The ground-state spin of Cr₉ as a triangle of triangles

All 9 sites are Cr³⁺ (s = 3/2). H = Σ J Sᵢ·Sⱼ over 12 bonds (model values, cm⁻¹):
J = 20 on 1–2, 1–3, 2–3, 4–5, 4–6, 5–6, 7–8, 7–9, 8–9
J = 10 on 1–9, 3–4, 6–7
Without diagonalizing, which total spin from 1/2 to 27/2 has the least energy E(S)? M is the total Sᶻ.

Bounds are rounded outwards (lower ones down, upper ones up) unless marked “about”. Differences and the percentage come from the printed bounds.

Lieb–Mattis fails on the loop 1–2–3–1, with its 3 antiferromagnetic bonds. A best collinear state turns 3, 6, 9 down and frustrates 1–2, 4–5, 7–8, for an energy −472.5 + 2×135 = −202.5 and |M| = 9/2. Others tie with it at |M| = 3/2. A matrix-product state certifies E(1/2) ≤ −367.61. Any sector with a lower bound above that is out.

Split H − 30M into solvable pieces, whose minima add up to a lower bound. S(A) sums the spins on the sites A, and a ⊗ b → c gives the sizes of two spins and of their sum. M′ is a piece's own M:
  10 S₁·S₉ is least at 3/2 ⊗ 3/2 → 0: 10×(−3.75) = −37.5; likewise S₃·S₄ and S₆·S₇
  10 S(1,2,3)² − 30M′ is least at spin 1/2: 10×0.75 − 30×(1/2) = −7.5; likewise S(4,5,6)² and S(7,8,9)²
The pieces' fields total 30 on every site. Subtract the squares' s(s+1) terms, 337.5. The sum is −3×37.5 − 3×7.5 − 337.5 = −472.5, so at M = S, E(S) ≥ −472.5 + 30S. That reaches −367.61 at S ≈ 3.496, and excludes S ≥ 7/2.

A moment bound minimizes ⟨H⟩ requiring only ⟨O†O⟩ ≥ 0 for spin polynomials O of a given degree (at degree 3, scalars and vectors on connected sites), and that S² acts as S(S+1) in the moments used. Optimality adds two facts about a sector's lowest state: ⟨[H, Sᵢ·Sⱼ×Sₖ]⟩ = 0, and ⟨[O, [H, O]]⟩ ≥ 0 for O = Σ c Sᵢ·Sⱼ. Certified bounds on E(S) (costs are for S = 1/2), with a dash where one wasn't run:
S | multiplets | degree 1 (8 moments, <0.1 s) ≥ | degree 2 (132, 0.1 s) ≥ | + optimality (132, 0.2 s) ≥ | + degree 3 (446, 0.5 s) ≥ | trial ≤
1/2 | 2400 | −447.51 | −380.28 | −379.06 | −373.95 | −367.61
3/2 | 4269 | −437.51 | −369.24 | −368.25 | −363.25 | −359.28
5/2 | 5256 | −420.84 | −350.59 | – | – | –
7/2 | 5300 | −397.51 | −324.38 | – | – | –
The spins not listed are already excluded.

Degree 1 removes none; degree 2 removes S = 5/2; optimality removes none; degree 3 removes S = 3/2. E(1/2) is enclosed to 6.34 cm⁻¹ (1.7% of 367.61). So the ground state has S = 1/2, and not the collinear 3/2 or 9/2. The lowest level of another spin lies between −363.25 + 367.61 = 4.36 and −359.28 + 373.95 = 14.67 cm⁻¹ higher. In H − hM, no higher spin crosses before h = 4.36 cm⁻¹, about 4.7 T at g = 2 (0.9337 cm⁻¹ per tesla).

Uncertified, symmetrized ⟨Sᵢ·Sⱼ⟩ at S = 1/2 in the last relaxation (trial state in brackets), for one bond of each symmetry class: −1.86 (−1.78) on 1–2, −1.38 (−1.43) on 1–3, −2.27 (−2.27) on 1–9.